The number of promoted electrons in triplet KP from density matrices under an energy cap

KP has a bond of 3.06 Å, with z pointing from K to P. Ĥ is the Coulomb Hamiltonian of 6 electrons (28 more are frozen) in 9 orbitals: 9σ² 10σ² 4π² of Hartree–Fock (ROHF) in def2-TZVP, and the 5 virtual combinations with the largest summed exchange integrals with them. Its rounded integrals define a finite-basis problem, not the continuum one. Energies are in mEh, with totals counted from E(ROHF) = −939.868 Eh. The spin-averaged Fock levels are 9σ −598 (91% on P), 10σ −216 (92% on P), 4π −67 (97% on P), 5π 707, 11σ 713 and 1δ 719. Percentages are uncertified weights of orbitals on atoms and, below, of vectors in excitations i → a of the ROHF determinant (only the largest are listed).

ψ is the lowest of 852 ³A₂ states (in C₂v), and A is the number of promoted electrons, the total occupation of the orbitals that ROHF leaves empty. Operators are projected on these states. Enclose ⟨A⟩ in ψ by semidefinite programs over the 498 elements of the spin-averaged one- and two-electron density matrices, given the electron number N, the spin S and an upper bound U on the energy. Only the mean of S² is imposed, which is weaker than working in the state of largest S_z. Bounds are rounded outwards. Widths are taken from the printed bounds; other table entries, intermediate steps and diagnostics use unrounded values.

The one-electron matrix of A has the rounded eigenvalues 0 (×4), 1 (×5). Filling the unrounded ones from either end with 4 up spins and 2 down spins gives A₋ = 0 ≤ A ≤ A₊ = 6. Every state has ⟨O†O⟩ ≥ 0 for O ~ aa (D), a†a† (Q) and a†a (G), and ⟨O†O + OO†⟩ ≥ 0 for aaa (T1) and a†aa (T2). For O ~ a†a that keep its spin and spatial symmetry, the eigenstate ψ also obeys 8 Brillouin equations ⟨[Ĥ, O]⟩ = 0 (B) and, being the lowest, stability, ⟨[O†, [Ĥ, O]]⟩ ≥ 0 (St). So ⟨A⟩ lies between the extremes of A over all density matrices that pass these tests and have ⟨Ĥ⟩ ≤ U; no gap is needed. With U = −65.03, from full CI, verified dual solutions give these intervals, whose widths are in units of 0.0708, the distance from ROHF's 0 to the uncertified true 0.0708:
conditions | largest block | seconds | energy ≥ | ⟨A⟩ | width
D and occupations ≤ 2 | 17 | 0.56 | −994 | [A₋, 1.87] | 26
DQ | 17 | 0.84 | −440 | [0.00, 1.66] | 23
DQG | 25 | 1.6 | −104 | [0.01, 0.31] | 4.2
DQG + B | 25 | 1.7 | −104 | [0.01, 0.31] | 4.2
DQG + T1 + T2 | 196 | 62 | −79 | [0.03, 0.19] | 2.3
DQG + T1 + T2 + B | 196 | 61 | −79 | [0.03, 0.19] | 2.3

B removes under 3% of the DQG width. It cannot raise the energy bound, since the relaxed set is closed under orbital rotations. T1 and T2 take the distance from that bound to U from 38.97 to 13.97, for which a square-root law predicts a width of 0.3×√(13.97/38.97) ≈ 0.18; it is 0.16. Keeping occupations between 0 and 2, DQG + B gives [0.00, 0.50] without D, [0.00, 0.32] without Q and [0.00, 1.66] without G.

On states of this N and S, with the squares O†O sorted by O's spin, the DQG certificates read, with rounded multipliers, A − 0.01 ⪰ 0.000697(U − Ĥ) + squares, whose mean in ψ includes 38% from singlet G, 19% from triplet D and 18% from singlet Q; and 0.31 − A ⪰ 0.00303(U − Ĥ) + squares, whose mean in ψ includes 55% from singlet G, 26% from singlet D and 14% from triplet G. DQG's extreme one-electron density matrices (uncertified) differ most in:
element | of A | at the minimum | in ψ | at the maximum
10σ | 0 | 1.945 | 1.969 | 1.464
4π (one orbital) | 0 | 1.025 | 0.997 | 1.172
9σ | 0 | 1.989 | 1.967 | 1.889
5π (one orbital) | 1 | 0.004 | 0.015 | 0.063
The minimum has |⟨[Ĥ, O]⟩| = 6.8 for the rotation of 9σ into 11σ, and a violated doublet T2 condition, led by a†(9σ) a(4π) a(9σ). The maximum has |⟨[Ĥ, O]⟩| = 13 for the rotation of 9σ into 11σ, and a violated doublet T2 condition, led by a†(9σ) a(9σ) a(5π).

Looser caps give these intervals, beside the extremes over genuine states under the same cap:
cap U | all ³A₂ states (uncertified) | DQG | DQG + B | DQG + B + St
none | – | [A₋, A₊] | [A₋, 6.00] | [A₋, 4.39]
0 (ROHF) | [0.00, 0.30] | [A₋, 0.48] | [A₋, 0.47] | [A₋, 0.47]
−62.8 (CISD) | [0.047, 0.100] | [0.01, 0.32] | [0.01, 0.32] | [0.01, 0.32]
−65.03 (full CI) | [0.0700, 0.0716] | [0.01, 0.31] | [0.01, 0.31] | [0.01, 0.31]

With no cap, B and St leave 73% of DQG's interval, and B alone 100%.